A wire network of four cells at flux 1/10 per square

1 1 2 ·
3 3 2 ·
4 2 2 2

Equal digits mark the unit squares of one cell, and thin wires follow the cells' outlines. With f = 1/10 flux quanta per square, bound the lowest eigenvalue λ of (−i d/ds − a)², where a is the vector potential along a wire and junctions are Kirchhoff. In a superconductor, λ sets the Little–Parks shift of Tc.

Bounds are rounded outwards (lower ones down, upper ones up). Percentages come from the printed bounds.

From the picture's lower left corner, the junctions are at A(2, 3), B(0, 2), C(2, 2), D(0, 1), E(1, 1), F(1, 0). A ring of length P whose flux is δ from an integer costs at least (2πδ/P)². Share out each wire's kinetic energy among rings:

cells enclosed | wires | P | flux | level | share | share×level ≥
1 | AB AC BC | 6 | 1/5 | π²/225 | 1/3 | 0.0146
2 | AC AF CE EF | 12 | 1/2 | π²/144 | 1/3 | 0.0228
3 | BC BD CE DE | 6 | 1/5 | π²/225 | 1/3 | 0.0146
4 | DE DF EF | 4 | 1/10 | π²/400 | 1/3 | 0.0082
2, 4 | AC AF CE DE DF | 14 | 3/5 | 4π²/1225 | 1/6 | 0.0053
1, 2, 3 | AB AF BD DE EF | 14 | 9/10 | π²/4900 | 1/6 | 0.0003
1, 3, 4 | AB AC BD CE DF EF | 10 | 1/2 | π²/100 | 1/6 | 0.0164

No wire's shares may exceed 1 in all, and each wire collects share×level from every ring through it. The phase θ is for later.

wire | cells beside it | ℓ | θ = 2πf∫x dy | share used | cost per probability
AB | 1 | 3 | 0 | 2/3 | 0.0146 + 0.0003 + 0.0164 = 0.0313
AC | 1, 2 | 1 | −2π/5 | 1 | 0.0146 + 0.0228 + 0.0053 + 0.0164 = 0.0591
AF | 2 | 8 | −2π | 2/3 | 0.0228 + 0.0053 + 0.0003 = 0.0284
BC | 1, 3 | 2 | 0 | 2/3 | 0.0146 + 0.0146 = 0.0292
BD | 3 | 1 | 0 | 2/3 | 0.0146 + 0.0003 + 0.0164 = 0.0313
CE | 2, 3 | 2 | −2π/5 | 1 | 0.0228 + 0.0146 + 0.0053 + 0.0164 = 0.0591
DE | 3, 4 | 1 | 0 | 1 | 0.0146 + 0.0082 + 0.0053 + 0.0003 = 0.0284
DF | 4 | 2 | 0 | 2/3 | 0.0082 + 0.0053 + 0.0164 = 0.0299
EF | 2, 4 | 1 | −π/5 | 1 | 0.0228 + 0.0082 + 0.0003 + 0.0164 = 0.0477

The cheapest wire bounds the whole, so λ ≥ 0.0284, set by AF and DE. From above, London's trial state has constant modulus. If its phase winds (0, 1, 0, 0) times around the cells, its loop currents 2πj obey Kirchhoff's equations, with lengths as resistances and winding − flux as the source:

6j₁ − j₂ − 2j₃ = −1/5
−j₁ + 12j₂ − 2j₃ − j₄ = 1 − 1/2
−2j₁ − 2j₂ + 6j₃ − j₄ = −1/5
−j₂ − j₃ + 4j₄ = −1/10

Thus j = (−3, 2, −3, −2)/70, and Σj×(right side) = 6/175. Times 4π², over the total length 21, this gives λ ≤ 0.06446. The windings (0, 0, 0, 0) give the next-lowest value, 0.1401.

Solving on each wire gives an exact count. The levels below k² number Σ⌊kℓ/π⌋ plus the negative pivots of the Hermitian matrix with diagonal Σ cot kℓ and off-diagonals −Σexp(iθ)/sin kℓ.

Here every kℓ is below π, so only the pivots count.

k | pivots, A to F | count
0.2377 | 4.94, 6.75, 3.14, 6.48, 5.87, 0.00069 | 0
0.2378 | 4.94, 6.75, 3.13, 6.48, 5.87, −0.0038 | 1

The count gives 0.056501 ≤ λ ≤ 0.056549. The rings reach 50% of that upper bound, and London's exceeds it by 14%.

The three methods at this and other fields:

flux f | rings' bound, best shares | λ | London's bound | windings
1/16 | 0.0345 | 0.0516 to 0.0517 | 0.0548 | (0, 0, 0, 0)
1/10 | 0.0302 | 0.056501 to 0.056549 | 0.0645 | (0, 1, 0, 0)
1/8 | 0.0290 | 0.0597 to 0.0598 | 0.0786 | (0, 1, 0, 0)
3/16 | 0.0358 | 0.0670 to 0.0671 | 0.143 | (0, 1, 1, 0)
1/4 | 0.0421 | 0.0818 to 0.0819 | 0.148 | (0, 1, 1, 0)
3/8 | 0.0261 | 0.0703 to 0.0704 | 0.114 | (1, 2, 1, 0)
1/2 | 0.0355 | 0.0608 to 0.0609 | 0.142 | (1, 2, 1, 1)